A lower bound worked in full for trans-hex-3-ene-1,5-diyne (C₆H₄) with its C2–C3–C4–C5 dihedral at 90°, (4e, 4o)

The model geometry is planar C2h, with these bond lengths in Å: C1–C2, C5–C6 1.20; C2–C3, C4–C5 1.40; C3–C4 1.34; C1–H1, C6–H4 1.05; C3–H2, C4–H3 1.08. Angles: C2–C1–H1 180°, C1–C2–C3 180°, C4–C5–C6 180°, C5–C6–H4 180°, C2–C3–C4 123°, H2–C3–C4 121°. Dihedral: C2–C3–C4–C5 180°. From there the two halves turn rigidly about C3–C4, until the dihedral C2–C3–C4–C5 is 90°. H is the Coulomb Hamiltonian of 4 electrons in the 4 natural orbitals of a ¹A CASSCF/6-31G solution, with 18 inner orbitals (9 a, 9 b) kept full.

Orbitals (C2 labels; main atomic weights):
1 (a): σ(C3–C4); C3/C4 2p 66%, C3/C4 2s 32%
2 (a), 3 (b): nonbonding; C3/C4 2p 80%, C1/C6 2p 14%
4 (b): σ*(C3–C4); C3/C4 2s 52%, C3/C4 2p 44%

With E_pq = Σ_σ a†_pσ a_qσ, and leaving out the constant energy of the nuclei and inner orbitals, H = Σ h_pq E_pq + ½ Σ (pq|rs)(E_pq E_rs − δ_qr E_ps). The integrals below, rounded to whole millihartrees (mEh), define this finite model, whose lower bounds say nothing about the continuum. Those not related to them by permutation symmetry are zero.
h₁₁ = −2478, h₂₂ = −1499, h₃₃ = −1497, h₄₄ = −1245, h₁₂ = −2, h₃₄ = −4
(11|11) = 752, (22|22) = 375, (33|33) = 374, (44|44) = 668, (11|22) = 451, (11|33) = 451, (11|44) = 683, (22|33) = 372, (22|44) = 451, (33|44) = 450
(12|12) = 34, (13|13) = 34, (14|14) = 150, (23|23) = 96, (24|24) = 33, (34|34) = 33
(11|34) = 1, (12|33) = 1, (12|34) = 30, (12|44) = 1, (13|24) = 30, (14|23) = 89, (14|24) = 1, (33|34) = 1, (34|44) = 1

Enclose its lowest singlet energy E by a trial state and a certificate short enough to check.

Energy bounds are rounded outwards (lower ones down, upper ones up), and floors on eigenvalues and the certificate's constant are rounded down. Gaps come from the printed energies.

The determinant Φ with occupations |2200⟩ has E₀ = 2h₁₁ + 2h₂₂ + (11|11) + (22|22) + 4(11|22) − 2(12|12) = −5091. These orthogonal functions have its spin:
E₃₂²Φ/2, with coupling to Φ (23|23) = 96, lies −2h₂₂ + 2h₃₃ − (22|22) + (33|33) − 4(11|22) + 4(11|33) + 2(12|12) − 2(13|13) = 3 above it
E₄₁²Φ/2, with coupling to Φ (14|14) = 150, lies −2h₁₁ + 2h₄₄ − (11|11) + (44|44) − 4(11|22) + 4(22|44) + 2(12|12) − 2(24|24) = 2384 above it
E₃₁²E₄₂²Φ/4, with coupling to Φ 0
E₃₁E₄₂Φ, with squared norm 4 and coupling to Φ 4(13|24) − 2(14|23) = −58
On Φ and these, H − E₀ has the lower triangle [0; 96, 3; 150, 0, 2384; 0, 150, 96, 2383; −58, −238, −238, −58, 4562]. The coefficients 1, −1.04, −0.07, 0.06, −0.04 give E ≤ −5091 − 225.618/2.0965 ≤ −5198.61. Full CI, which is numerically exact, gives E ≤ −5200.168, so the correlation energy E₀ − E is 109.168 mEh.

On 4 electrons, H is a sum over pairs of K = (h + h′)/3 + v, where h and h′ act on the pair's two electrons and v is their repulsion. A singlet has on average 3 singlet and 3 triplet pairs. Each costs at least K's lowest eigenvalue for its spin (the D condition). The normalized pair 11 has 2×(−2478)/3 + 752 = −900.0, and 12 has (−2478 − 1499)/3 + 451 ± 34. Here are K's blocks, as rounded lower triangles, each with a floor on its eigenvalues that was proved by exact elimination.
Singlet 11, 12, 22, 33, 34, 44: [−900.0; −0.9, −840.7; 34.0, −0.9, −624.3; 34.0, 0, 96.0, −624.0; 0, 119.0, 0, −0.5, −431.0; 150.0, 1.4, 33.0, 33.0, −0.5, −162.0] ≥ −933.0
Singlet 13, 14, 23, 24: [−840.0; −0.3, −408.0; 0.3, 60.0, −530.7; 119.0, 1.3, −1.3, −430.7] ≥ −872.1
Triplet 12, 34: [−908.7; −59.0, −497.0] ≥ −917.0
Triplet 13, 14, 23, 24: [−908.0; −0.3, −708.0; 0.3, 0, −722.7; −59.0, −0.7, −1.3, −496.7] ≥ −916.3
So E ≥ −3×933.0 − 3×917.0 = −5550.0, a gap of 320% of the correlation energy.

Holes give the Q condition. The full shell has the Fock elements F₁₁ = −2478 + 752 + 2×451 − 34 + 2×451 − 34 + 2×683 − 150 = 1226, F₂₂ = −1499 + 375 + 2×451 − 34 + 2×372 − 96 + 2×451 − 33 = 1261, F₃₃ = −1497 + 374 + 2×451 − 34 + 2×372 − 96 + 2×450 − 33 = 1260, F₄₄ = −1245 + 668 + 2×683 − 150 + 2×451 − 33 + 2×450 − 33 = 2375 and F₁₂ = 1, and the energy tr(h + F) = −597. Its 4 holes have −F for h and the same repulsion, and form 3 singlet and 3 triplet pairs.
Singlet 11, 12, 22, 33, 34, 44: [−65.3; −0.5, −344.0; 34.0, −0.5, −465.7; 34.0, 0, 96.0, −466.0; 0, 119.0, 0, 1.4, −728.7; 150.0, 1.4, 33.0, 33.0, 1.4, −915.3] ≥ −943.6
Singlet 13, 14, 23, 24: [−343.7; 1.0, −367.3; 0.7, 60.0, −372.3; 119.0, 1.7, 0, −728.0] ≥ −761.9
Triplet 12, 34: [−412.0; −59.0, −794.7] ≥ −803.6
Triplet 13, 14, 23, 24: [−411.7; 1.0, −667.3; 0.7, 0, −564.3; −59.0, −0.3, 0, −794.0] ≥ −802.9
So E ≥ −597 − 3×943.6 − 3×803.6 = −5838.6, a gap of 585%.

Subtracting squares first does better. Let γ_pq = ⟨E_pq⟩ and Γ_pq,rs = Σ_στ ⟨a†_pσ a†_qτ a_sτ a_rσ⟩ = Γ_qp,sr = Γ_rs,pq in a real state, so that ⟨H⟩ = Σ h_pq γ_pq + ½ Σ (pr|qs) Γ_pq,rs. ‖B‖² is ⟨B†B⟩ summed over any spin components, P†_pq = a†_p↑a†_q↓ + a†_q↑a†_p↓ (one term if p = q), and σ_pq = a†_p σ a_q with Pauli's matrices.
s₁ = ‖P†₁₄ + 0.01P†₂₄‖² = 2.0002 − γ₁₁ − 0.0001γ₂₂ − 1.0001γ₄₄ − 0.02γ₁₂ + Γ₁₄,₁₄ + Γ₁₄,₄₁ + 0.0001Γ₂₄,₂₄ + 0.0001Γ₂₄,₄₂ + 0.02Γ₁₄,₂₄ + 0.02Γ₁₄,₄₂
s₂ = ‖P†₁₁ + 0.26P†₂₂ + 0.26P†₃₃ + 0.07P†₄₄‖² = 1.1401 − γ₁₁ − 0.0676γ₂₂ − 0.0676γ₃₃ − 0.0049γ₄₄ + 0.5Γ₁₁,₁₁ + 0.0338Γ₂₂,₂₂ + 0.0338Γ₃₃,₃₃ + 0.00245Γ₄₄,₄₄ + 0.26Γ₁₁,₂₂ + 0.26Γ₁₁,₃₃ + 0.07Γ₁₁,₄₄ + 0.0676Γ₂₂,₃₃ + 0.0182Γ₂₂,₄₄ + 0.0182Γ₃₃,₄₄
s₃ = ‖σ₁₄ − 0.06σ₄₁ − 0.05σ₂₃ − 0.05σ₃₂‖² = 0.0108γ₁₁ + 0.0075γ₂₂ + 0.0075γ₃₃ + 3γ₄₄ − 2.0072Γ₁₄,₁₄ − 1.0036Γ₁₄,₄₁ − 0.01Γ₂₃,₂₃ − 0.005Γ₂₃,₃₂ + 0.36Γ₁₁,₄₄ + 0.188Γ₁₂,₃₄ + 0.094Γ₁₂,₄₃ + 0.188Γ₁₃,₂₄ + 0.094Γ₁₃,₄₂ − 0.015Γ₂₂,₃₃
s₄ = ‖E₁₄ + 0.52E₂₃ + 0.51E₃₂ + 0.07E₄₁‖² = 0.0049γ₁₁ + 0.2601γ₂₂ + 0.2704γ₃₃ + γ₄₄ + 1.0049Γ₁₄,₄₁ + 0.5305Γ₂₃,₃₂ + 0.14Γ₁₁,₄₄ + 1.0928Γ₁₂,₄₃ + 1.1114Γ₁₃,₄₂ + 0.5304Γ₂₂,₃₃
s₅ = ‖P†₂₂ + 0.82P†₃₃ − 0.48P†₁₁ − 0.02P†₄₄‖² = 1.9032 − 0.2304γ₁₁ − γ₂₂ − 0.6724γ₃₃ − 0.0004γ₄₄ + 0.1152Γ₁₁,₁₁ + 0.5Γ₂₂,₂₂ + 0.3362Γ₃₃,₃₃ + 0.0002Γ₄₄,₄₄ − 0.48Γ₁₁,₂₂ − 0.3936Γ₁₁,₃₃ + 0.0096Γ₁₁,₄₄ + 0.82Γ₂₂,₃₃ − 0.02Γ₂₂,₄₄ − 0.0164Γ₃₃,₄₄

In ⟨H⟩ − 414s₁ − 126s₂ − 318.5s₃ − 133.6s₄ − 6s₅, these coefficients change:
constant: −2.0002×414 − 1.1401×126 − 1.9032×6 ≥ −983.16
γ₁₁: −2478 + 414 + 126 − 0.0108×318.5 − 0.0049×133.6 + 0.2304×6 ≈ −1940.71
γ₂₂: −1499 + 0.0001×414 + 0.0676×126 − 0.0075×318.5 − 0.2601×133.6 + 6 ≈ −1521.58
γ₃₃: −1497 + 0.0676×126 − 0.0075×318.5 − 0.2704×133.6 + 0.6724×6 ≈ −1522.96
γ₄₄: −1245 + 1.0001×414 + 0.0049×126 − 3×318.5 − 133.6 + 0.0004×6 ≈ −1919.44
γ₁₂: −4 + 0.02×414 = 4.28
Γ₁₁,₁₁: 376 − 0.5×126 − 0.1152×6 ≈ 312.31
Γ₁₄,₁₄: 683 − 414 + 2.0072×318.5 ≈ 908.29
Γ₁₄,₄₁: 150 − 414 + 1.0036×318.5 − 1.0049×133.6 ≈ −78.61
Γ₂₂,₂₂: 187.5 − 0.0338×126 − 0.5×6 ≈ 180.24
Γ₂₃,₂₃: 372 + 0.01×318.5 ≈ 375.19
Γ₂₃,₃₂: 96 + 0.005×318.5 − 0.5305×133.6 ≈ 26.72
Γ₂₄,₂₄: 451 − 0.0001×414 ≈ 450.96
Γ₂₄,₄₂: 33 − 0.0001×414 ≈ 32.96
Γ₃₃,₃₃: 187 − 0.0338×126 − 0.3362×6 ≈ 180.72
Γ₄₄,₄₄: 334 − 0.00245×126 − 0.0002×6 ≈ 333.69
Γ₁₁,₂₂: 34 − 0.26×126 + 0.48×6 = 4.12
Γ₁₁,₃₃: 34 − 0.26×126 + 0.3936×6 ≈ 3.6
Γ₁₁,₄₄: 150 − 0.07×126 − 0.36×318.5 − 0.14×133.6 − 0.0096×6 ≈ 7.76
Γ₁₂,₃₄: 60 − 0.188×318.5 ≈ 0.12
Γ₁₂,₄₃: 178 − 0.094×318.5 − 1.0928×133.6 ≈ 2.06
Γ₁₃,₂₄: 60 − 0.188×318.5 ≈ 0.12
Γ₁₃,₄₂: 178 − 0.094×318.5 − 1.1114×133.6 ≈ −0.42
Γ₁₄,₂₄: 2 − 0.02×414 = −6.28
Γ₁₄,₄₂: 2 − 0.02×414 = −6.28
Γ₂₂,₃₃: 96 − 0.0676×126 + 0.015×318.5 − 0.5304×133.6 − 0.82×6 ≈ 16.48
Γ₂₂,₄₄: 33 − 0.0182×126 + 0.02×6 ≈ 30.83
Γ₃₃,₄₄: 33 − 0.0182×126 + 0.0164×6 ≈ 30.81
Sharing each, unrounded, among its equal moments gives new integrals, and a new K.
Singlet 11, 12, 22, 33, 34, 44: [−669.19; 1.01, −669.10; 4.12, 1.01, −653.90; 3.60, 0, 16.48, −653.86; 0, 1.09, 0, −0.47, −664.47; 7.76, 1.41, 30.83, 30.81, −0.47, −612.25] ≥ −670.72
Singlet 13, 14, 23, 24: [−669.56; −0.33, −457.03; 1.71, 60.00, −612.94; −0.15, −5.57, −1.33, −663.09] ≥ −669.65
Triplet 12, 34: [−737.10; −0.97, −730.47] ≥ −737.24
Triplet 13, 14, 23, 24: [−737.56; −0.33, −299.82; 1.71, 0, −666.38; 0.27, 0.71, −1.33, −729.01] ≥ −737.62
So E ≥ −983.16 − 3×670.72 − 3×737.62 = −5208.18, a gap of 7.3%, and with the short trial state −5208.18 ≤ E ≤ −5198.61.

What each square buys, with the weights optimized afresh each time:
square | E ≥ with those up to it | E ≥ with all but it
s₁ | −5369.1 | −5511
s₂ | −5323.8 | −5327.2
s₃ | −5286.8 | −5323.8
s₄ | −5209.5 | −5286.1
s₅ | −5208.2 | −5209.5

A semidefinite program over all squares of aa, a†a† and a†a (DQG) certifies −5201.841 (a gap of 1.5%, in 0.02 s). Adding T1 and T2′, the sums of two squares of cubic operators whose three-electron terms cancel, gives −5200.169 (exact but for rounding).